Classical spins with off-diagonal and Dzyaloshinskii–Moriya terms on the triangular lattice, with J₁, Γ₁ and D₁

The infinite triangular lattice consists of the integer points (x, y), with metric R² = x² + xy + y². Each site has a classical unit vector S in three dimensions, and each pair of class 1 has the energy J₁ S·S′ − Γ₁ n_αn_β(S_αS′_β + S_βS′_α) + D₁ n·(S×S′). For the separation (x, y) from S to S′, n is the shortest integer vector along (x + y, −x, −y), and α, β are the axes on which n is not zero.

class | R² | example | pairs per site
1 | 1 | (0,0) to (1,0) | 3

Bound the ground-state energy per site, E₀, for (J₁, Γ₁, D₁) = (−2, 2, −3), (−2, −2, −1), (6, 3, −4) and (4, 6, 1).

Decimal bounds, including those on singular values, are rounded outwards (lower ones down, upper ones up). Gaps come from the printed bounds.

The Luttinger–Tisza method relaxes |S| = 1 on every site to ⟨|S|²⟩ = 1 on average. The energy is then a quadratic form in Fourier modes, so E₀ ≥ min λ(k), where λ is the lowest eigenvalue of Λ = ½ Σ M e^(ik·r), summed over the separations r, with M the matrix of a bond S·MS′. Here k·r = ux + vy. The nonzero upper entries are
Λ(x,x) = Λ(y,y) = Λ(z,z) = J₁(cos u + cos(u−v) + cos v)
Λ(x,y) = Γ₁ cos u + D₁(i sin(u−v) − i sin v)
Λ(x,z) = Γ₁ cos v + D₁(i sin u + i sin(u−v))
Λ(y,z) = Γ₁ cos(u−v) + D₁(i sin u + i sin v)

Symmetric points of the zone, with some exact eigenvalues, are:
k₁ = (0°, 0°): 3J₁ − Γ₁ (×2), 3J₁ + 2Γ₁
k₂ = (180°, 0°): −J₁ − Γ₁ (×2), 2Γ₁ − J₁
k₃ = (−120°, 120°): (−3J₁ − 2Γ₁)/2, (Γ₁ − 3J₁)/2 (×2)

For (−2, 2, −3), the largest singular value of M is at most 5.359 in class 1, so term by term E₀ ≥ −3·5.359 ≥ −16.08.
In floating point, λ = −8, 0, 1 at the symmetric points. The least found is −10.5022, at k = (66.5°, 0°). A grid of N steps along each reciprocal period misses at most B(2π/N)²/8, where B sums bounds on Λ's second derivatives in those phases. With B = 30, the grids N = 8, 64, 8192 (refined only where needed, in interval arithmetic) have the least λ = −10.3421, −10.5012, −10.5022, and so prove E₀ ≥ −12.7, −10.538, −10.5023, in 0.2 s. The eigenvector there is elliptical, with axis ratio 0.73.
Noncoplanar spins, optimized in the 16-site cell with periods (1,0), (−8,16) (directions not listed), have energies per site, coupling by coupling, of (−3.4980, −0.2554, −6.5962) and E ≤ −10.3496. So −10.5023 ≤ E₀ ≤ −10.3496. Relative to the size of the upper bound, the gaps were 55% (terms) and 1.5% (Luttinger–Tisza).

For (−2, −2, −1), the largest singular value of M is at most 4.31663 in class 1, so term by term E₀ ≥ −3·4.31663 ≥ −12.95.
Here λ = −10, −2, 2 at the symmetric points. The least found is −10, at k₁. With B = 20, the grids N = 8, 64, 8192 each have the least λ = −10, and so prove E₀ ≥ −11.6, −10.025, −10.0001.
Parallel spins along (−1,−1,−1) have energies (−6, −4, 0) and E = −10. So −10.0001 ≤ E₀ ≤ −10. The gaps were 30% (terms) and 0.0010% (Luttinger–Tisza, all from the grid and rounding).

For (6, 3, −4), the largest singular value of M is at most 10.895 in class 1, so term by term E₀ ≥ −3·10.895 ≥ −32.69.
Here λ = 15, −9, −12 at the symmetric points. The least found is −13.3701, at k = (183.9°, 91.9°). With B = 54, the grids N = 8, 64, 8192 have the least λ = −13.3523, −13.3605, −13.3701, and so prove E₀ ≥ −17.6, −13.426, −13.3702. The eigenvector there is elliptical, with axis ratio 0.75.
Coplanar spins with periods (1,1), (2,−2), pointing along [−1220,1121,1121] at (0,0); [−1220,−1121,−1121] at (1,0); [1220,1121,1121] at (0,1); [1220,−1121,−1121] at (2,0), have energies (−6, −1.88417, −5.46818) and E ≤ −13.3523. So −13.3702 ≤ E₀ ≤ −13.3523. The gaps were 145% (terms) and 0.13% (Luttinger–Tisza).

For (4, 6, 1), the largest singular value of M is at most 10.142 in class 1, so term by term E₀ ≥ −3·10.142 ≥ −30.43.
Here λ = 6, −10, −12 at the symmetric points. The least found is −12, at k₃. With B = 44, the grids N = 8, 64, 8192 have the least λ = −11.6711, −11.9940, −12.0000, and so prove E₀ ≥ −15.1, −12.048, −12.0001.
Noncoplanar spins, optimized in the 32-site cell with periods (1,1), (16,−16) (directions not listed), have energies (−4.5717, −5.8097, −0.0018) and E ≤ −10.3832. So −12.0001 ≤ E₀ ≤ −10.3832. The gaps were 193% (terms) and 16% (Luttinger–Tisza).